Weighted cluster bounds for the Hubbard model on the sawtooth chain at n = 5/4

Spin-½ electrons move on an infinite one-dimensional lattice with sites A and B in each cell. Each cell's bonds, with the far end's cell offset in brackets, are of two types:
  α (base): A–A(1), with t = 1
  β (teeth): A–B, B–A(1), with t = 0.7
Coordination numbers are 4 for A, and 2 for B.

  H = −Σ_bonds t T_ij + Σ_sites U d_i,

with T_ij = Σ_σ (c†_iσ c_jσ + h.c.), n_i = n_i↑ + n_i↓ and d_i = n_i↑ n_i↓. Here U = 6. There are n = 5/4 electrons per site, or 5/2 per cell, and e is the ground-state energy per site. How well do clusters of 2 to 8 sites, and stars, bound e from below?

Bounds are rounded outwards (lower ones down, upper ones up), and levels are rounded down unless marked “about”. Unless stated otherwise, gaps and percentages come from the printed numbers.

Single bonds. Sharing each site's terms equally among its bonds writes H − μ Σ n_i, with μ = 6, as a sum of two-site operators h.
  α, 1 per cell (1 = A, 2 = A): h = −T_12 + 1.5(d_1 + d_2) − 1.5(n_1 + n_2). Its covalent and even ionic singlets form [[−3, −2], [−2, −1.5]]. With N = 0 to 4 electrons the lowest levels are 0, −2.5, −2.25 − 0.25√73 ≥ −4.3861, −4 and −3.
  β, 2 per cell (1 = A, 2 = B): h = −0.7 T_12 + 1.5 d_1 + 3 d_2 − 1.5 n_1 − 3 n_2. Its covalent and two ionic singlets form [[−4.5, −0.7√2, −0.7√2], [−0.7√2, −1.5, 0], [−0.7√2, 0, −3]]. The levels are 0, −2.25 − 0.05√421 ≥ −3.2760, −5.2082, −5.2 and −4.5.
A cell has ⟨Σ n_i⟩ = 2.5, so e ≥ [−4.3861 + 2 × (−5.2082) + 6 × 2.5]/2 ≥ 0.0987.

Stars. Give each site its own terms, with μ = 5.2, and half of each of its bonds. Its neighbours then enter through a single orbital 2, with hopping ½√(Σt²).
  A: Σt² = 2 × 1² + 2 × 0.7², so h = −√0.745 T_12 + 6 d_1 − 5.2 n_1, with lowest levels 0, −5.3396, −6.2458, −4.8 − 0.05√362 ≥ −5.7514 and −4.4 for N = 0 to 4.
  B: Σt² = 2 × 0.7², so h = −√0.245 T_12 + 6 d_1 − 5.2 n_1, with lowest levels 0, −2.6 − 0.05√2802 ≥ −5.2467, −5.6718, −4.8 − 0.45√2 ≥ −5.4364 and −4.4 for N = 0 to 4.
So e ≥ [−6.2458 − 5.6718 + 5.2 × 2.5]/2 = 0.5412.

Upper bounds come from trial states. Uncorrelated sites, filled at random so as to minimize just the on-site terms, have energy 1.5. A Hartree–Fock state in a quadrupled cell (local spins up to 0.46, a net spin of 0.08 per site, densities that differ by up to 0.19 on equivalent sites) gives e ≤ 0.9636. Matrix-product states of bond dimension 16, 40 and 100 give e ≤ 0.8857, 0.8839 and 0.8834. A gap is the distance from a lower bound to 0.8834, relative to the energy 1.5 − 0.8834 = 0.6166 gained over the uncorrelated sites.

Anderson's clusters. Averaging a ground state over the lattice's symmetries keeps its energy and gives equivalent terms equal means. So if a cluster operator h has the same total coefficient, for each type of term, as one cell of H − μ Σ n_i, then 2e − 2.5μ = ⟨h⟩, which is at least the lowest level λ of h over all sectors of particle number and Sᶻ. Each bound has its own best μ, and a cluster's means refer to a mixture of the lowest states of h with the right density. The table gives the lower bound on e when each total is shared equally, and when the shares are optimized. Sites are named by position, so B1 is site B of cell 1.
row | sites | shape | bonds | largest sector | equal weights | optimized | gap | seconds
(a) | A0 B0 A1 | triangle | 1α 2β | 9 | 0.7303 | 0.7303 | 25% | <0.1
(b) | A0 B0 A1 A2 | triangle, one dangling site | 2α 2β | 36 | 0.6702 | 0.7445 | 23% | 0.2
(c) | A0 B0 A1 B1 | triangle, one dangling site | 1α 3β | 36 | 0.6427 | 0.7303 | 25% | 0.2
(d) | A0 B0 A1 B1 A2 | two triangles | 2α 4β | 100 | 0.7784 | 0.8027 | 13% | 0.1
(e) | A0 B0 A1 B1 A2 A3 | two triangles, one dangling site | 3α 4β | 400 | 0.7670 | 0.8187 | 10% | 0.8
(f) | A0 B0 A1 B1 A2 B2 | two triangles, one dangling site | 2α 5β | 400 | 0.7697 | 0.8093 | 12% | 0.7
(g) | A0 B0 A1 B1 A2 B2 A3 | three triangles | 3α 6β | 1225 | 0.8137 | 0.8397 | 7.1% | 1
(h) | A0 B0 A1 B1 A2 B2 A3 A4 | three triangles, one dangling site | 4α 6β | 4900 | 0.7827 | 0.8452 | 6.2% | 29
(i) | A0 B0 A1 B1 A2 B2 A3 B3 | three triangles, one dangling site | 3α 7β | 4900 | 0.7915 | 0.8409 | 6.9% | 29
With equal weights (b), (c), (e), (f), (h) and (i) each lose to some smaller cluster. Optimized, (e) with 6 sites beats every equal-weight row.

Number the sites as listed, from 1. Row (b) has bonds α 13 34, β 12 23. Its optimized weights, at μ = 5.61, round to
  h = −0.84 T_13 − 0.16 T_34 − 0.71 T_12 − 0.69 T_23 + 2.56 d_1 + 3.58 d_3 − 0.14 d_4 + 6 d_2 − 2.35 n_1 − 3.31 n_3 + 0.05 n_4 − 5.61 n_2.
With 0, 1, 2, … electrons the lowest levels are about 0.00, −6.03, −10.24, −12.31, −12.530, −12.536, −12.537, −11.53, −10.44. The proved minimum gives e ≥ [−12.5366 + 5.61 × 2.5]/2 = 0.7442. A separate certificate, not shown, has less rounded coefficients, and its own minimum over all particle numbers gives 0.7445.

Row (d) has bonds α 13 35, β 12 23 34 45. Its optimized weights, at μ = 6.08, round to
  h = −(T_13 + T_35)/2 − 0.59(T_12 + T_45)/2 − 0.81(T_23 + T_34)/2 + 1.99(d_1 + d_5)/2 + 4.01 d_3 + 6(d_2 + d_4)/2 − 2.2(n_1 + n_5)/2 − 3.88 n_3 − 6.08(n_2 + n_4)/2.
The levels are about 0.00, −4.35, −7.75, −10.61, −12.15, −13.16, −13.595, −13.592, −13.37, −13.15, −12.32. The proved minimum gives e ≥ [−13.5955 + 6.08 × 2.5]/2 ≥ 0.8022. A separate certificate with less rounded coefficients gives 0.8027.

Row (e) has bonds α 13 35 56, β 12 23 34 45. Its optimized weights, at μ = 5.82, round to
  h = −0.38 T_13 − 0.5 T_35 − 0.12 T_56 − 0.23 T_12 − 0.36 T_23 − 0.43 T_34 − 0.38 T_45 + 0.69 d_1 + 3.49 d_3 + 1.7 d_5 + 0.12 d_6 + 2.69 d_2 + 3.31 d_4 − 0.75 n_1 − 3.32 n_3 − 1.64 n_5 − 0.11 n_6 − 2.64 n_2 − 3.18 n_4.
The levels are about 0.00, −3.96, −7.28, −9.87, −11.55, −12.41, −12.79, −12.913, −12.913, −12.82, −12.59, −12.10, −11.28. The proved minimum gives e ≥ [−12.9131 + 5.82 × 2.5]/2 ≥ 0.8184. A separate certificate with less rounded coefficients gives 0.8187.

Row (g) has bonds α 13 35 57, β 12 23 34 45 56 67. In its certificate, at μ = 5.72, h is the sum over rows of the coefficient times the average of the operators.
operators | equal share | mean at equal shares (uncertified) | optimized coefficient, rounded
T_ij on α bonds, total −1:
  T_13, T_57 | 2/3 | 0.83 | −0.52
  T_35 | 1/3 | 0.87 | −0.48
T_ij on β bonds, total −1.4:
  T_12, T_67 | 1/3 | 0.56 | −0.18
  T_23, T_56 | 1/3 | 0.53 | −0.46
  T_34, T_45 | 1/3 | 0.50 | −0.76
d_i on A, total 6:
  d_1, d_7 | 1/2 | 0.33 | 0.73
  d_3, d_5 | 1/2 | 0.31 | 5.27
d_i on B, total 6:
  d_2, d_6 | 2/3 | 0.23 | 3.16
  d_4 | 1/3 | 0.18 | 2.84
n_i on A, total −5.72:
  n_1, n_7 | 1/2 | 1.32 | −0.76
  n_3, n_5 | 1/2 | 1.25 | −4.96
n_i on B, total −5.72:
  n_2, n_6 | 2/3 | 1.23 | −3.08
  n_4 | 1/3 | 1.18 | −2.64
The levels are about 0.00, −3.40, −6.33, −8.21, −9.81, −11.30, −11.96, −12.38, −12.619, −12.621, −12.54, −12.46, −12.25, −11.66, −10.88. The proved minimum gives e ≥ [−12.6210 + 5.72 × 2.5]/2 = 0.8395. A separate certificate with less rounded coefficients gives 0.8397. Equal weights let ⟨n_1⟩ exceed ⟨n_3⟩ by 0.07, and the optimum brings both to about 1.29.

Reweighting (g) gains 0.0260, or 37% of its gap at equal weights. By the unrounded bounds of separate runs, reweighting only n_i gives 9% of that gain, only T_ij gives 4% and only d_i gives 3%. Reweighting all but n_i gives 5%, all but T_ij gives 55% and all but d_i gives 11%.

The gap 0.0437 of (g) splits among the terms of H by the difference of their uncertified means:
term | coefficient per site | mean in the bound | in the best trial state | part of the gap
T_ij on α bonds | −0.5 | 0.7978 | 0.7125 | 0.043
T_ij on β bonds | −0.7 | 0.5194 | 0.5164 | 0.002
d_i on A | 3 | 0.3238 | 0.3212 | −0.008
d_i on B | 3 | 0.2102 | 0.2125 | 0.007

Result: 0.8452 ≤ e ≤ 0.8834, a gap of 6.2%. The lower bound comes from row (h), by a separate certificate that is not shown. The best mean-field energy found, 0.9636, is too high by 0.0802 to 0.1184.